The scattering length of the finite-range potential (1 − √r)/r in the s wave, bounded by its Born series

In the continuum in three dimensions, H = −∇² + g v(r) (ħ = 1, mass ½), with v(r) = (1 − √r)/r for r < 1 and v = 0 beyond. At zero energy and ℓ = 0 the radial function R approaches 1 − a/r. How tightly do N Born terms confine a at g = 120 and g = −3.8, and what changes with ℓ = 1?

Bounds are rounded outwards (lower ones down, upper ones up), as is the limit on the eigenvalues x, but coefficients in formulas go to the nearest. Percentages, except shares of μ, come from the printed numbers.

Expand R = Σ(−g)ⁿfₙ from the free solution f₀ = 1. Later orders are bounded and solve −fₙ₊₁″ − 2fₙ₊₁′/r = v fₙ with fₙ₊₁′(1) = −fₙ₊₁(1). Then a = m₀g − m₁g² + m₂g³ − …, with mₙ = fₙ₊₁(1).

v f₀ = 1/r − 1/√r
f₁ = 1/3 − r/2 + 4r^(3/2)/15
m₀ = 1/10 = 0.1
v f₁ = 1/(3r) − 1/(3√r) − 1/2 + 23√r/30 − 4r/15
f₂ = 71/900 − r/6 + 4r^(3/2)/45 + r²/12 − 46r^(5/2)/525 + r³/45
m₁ = 2/105 ≈ 0.01904762
v f₂ = 71/(900r) − 71/(900√r) − 1/6 + 23√r/90 − r/180 − 359r^(3/2)/2100 + 173r²/1575 − r^(5/2)/45
f₃ = 1688/99225 − 71r/1800 + 71r^(3/2)/3375 + r²/36 − 46r^(5/2)/1575 + r³/2160 + 359r^(7/2)/33075 − 173r⁴/31500 + 4r^(9/2)/4455
m₂ = 16211/4158000 ≈ 0.003898749
m₃ = 65603/81081000, m₄ ≈ 0.0001684248, m₅ ≈ 0.00003508445, m₆ ≈ 7.309639×10⁻⁶

These are moments of a positive measure μ on the eigenvalues x of the Birman–Schwinger kernel K = √v (−∇²)⁻¹ √v, and a = ∫ g dμ/(1 + gx). Here Tr K = 1/3 ≈ 0.33333 and Tr K² = 7/150 ≈ 0.046667, which exceeds each x², so 0 < x < 1/4.6. For g > −4.6, Jensen's inequality for dμ shows that (g/10)/(1 + 4g/21) is below a for repulsion and above it for attraction. For x dμ it gives a ≤ g/10 − (2g²/105)/(1 + 16211g/79200). For (1 − 4.6x)dμ, whose mean is (m₁ − 4.6m₂)/(m₀ − 4.6m₁) = 23147/257400, it gives a ≥ 0.0211157g/(1 + 23147g/257400) + 0.0788843g/(1 + 5g/23). With m₀m₂ − m₁² = 7877/291060000, m₀m₃ − m₁m₂ = 7547/1135134000 and m₁m₃ − m₂² ≈ 2.1127×10⁻⁷, the two-point Gauss rule sharpens the first formula to (g/10 + 19781g²/3584035)/(1 + 75470g/307203 + 0.00780644g²). Decimals are shown rounded, while these formulas, the Born sums and the bounds use unrounded ones. The tables use such rules for N moments, fixing nodes at the ends of the range as needed (Radau, Lobatto), and gaps are relative to a as found by direct integration.

At g = 120 the series diverges, its radius being below m₀/m₁ ≈ 5.250:
N | Born sum | lower | upper | gap
1 | 12.00 | 0.443 | 12.0 | 1700%
2 | −262.3 | 0.502 | 1.88 | 202%
3 | 6475 | 0.564 | 1.270 | 104%
4 | −161300 | 0.640 | 1.105 | 68%
5 | 4030000 | 0.644 | 0.733 | 13%
6 | −1.007×10⁸ | 0.6744 | 0.727 | 7.7%
7 | 2.518×10⁹ | 0.6749 | 0.6852 | 1.5%
Direct integration (uncertified) gives 0.6808, so the upper bound has 91% of the slack at N = 4. The hard sphere's a ≤ 1 beats the upper bound up to N = 4.

At g = −3.8 the sector has no bound state, since 3.8 < 4.6:
N | Born sum | lower | upper | gap
1 | −0.3800 | −2.19 | −0.38 | 108%
2 | −0.6550 | −1.97 | −1.37 | 36%
3 | −0.8690 | −1.85 | −1.617 | 14%
4 | −1.038 | −1.769 | −1.6759 | 5.5%
5 | −1.171 | −1.6877 | −1.67821 | 0.57%
6 | −1.277 | −1.67907 | −1.6783703 | 0.042%
7 | −1.360 | −1.678390 | −1.67837373 | 0.00097%
Direct integration (uncertified) gives −1.67837385, so the four-term sum misses by 38% and the Gauss rule by 0.15%.

With ℓ = 1, R approaches r − a/r², R/r = Σ(−g)ⁿfₙ, f₀ = 1 and −fₙ₊₁″ − 4fₙ₊₁′/r = v fₙ with fₙ₊₁′(1) = −3fₙ₊₁(1):
v f₀ = 1/r − 1/√r
f₁ = 1/9 − r/4 + 4r^(3/2)/27
m₀ = 1/108 ≈ 0.009259259
v f₁ = 1/(9r) − 1/(9√r) − 1/4 + 43√r/108 − 4r/27
f₂ = 71/9720 − r/36 + 4r^(3/2)/243 + r²/40 − 43r^(5/2)/1485 + 2r³/243
m₁ = 7/26730 ≈ 0.0002618780
v f₂ = 71/(9720r) − 71/(9720√r) − 1/36 + 43√r/972 + 83r/9720 − 641r^(3/2)/11880 + 497r²/13365 − 2r^(5/2)/243
f₃ = 1535/4041576 − 71r/38880 + 71r^(3/2)/65610 + r²/360 − 43r^(5/2)/13365 − 83r³/174960 + 641r^(7/2)/270270 − 71r⁴/53460 + 8r^(9/2)/32805
m₂ = 1399/150115680 ≈ 9.319479×10⁻⁶
m₃ ≈ 3.584956×10⁻⁷
Now Tr K = 1/9 ≈ 0.11111 and Tr K² = 11/4860 ≈ 0.0022634, so 0 < x < 1/21. For g > −21, 0.00596398g/(1 + 3311g/188136) + 0.00329528g/(1 + g/21) ≤ a ≤ g/108 − (7g²/26730)/(1 + 1399g/39312). At g = 120 that is 0.288 ≤ a ≤ 0.396, around the integrated 0.323, a gap of 33% instead of 104%. The Gauss rule (g/108 + 0.000197566g²)/(1 + 0.0496199g + 0.000396888g²) gives a ≥ 0.312. Numerically, the largest x is 1/24.60 instead of 1/4.799, and its share of μ 55% instead of 89%.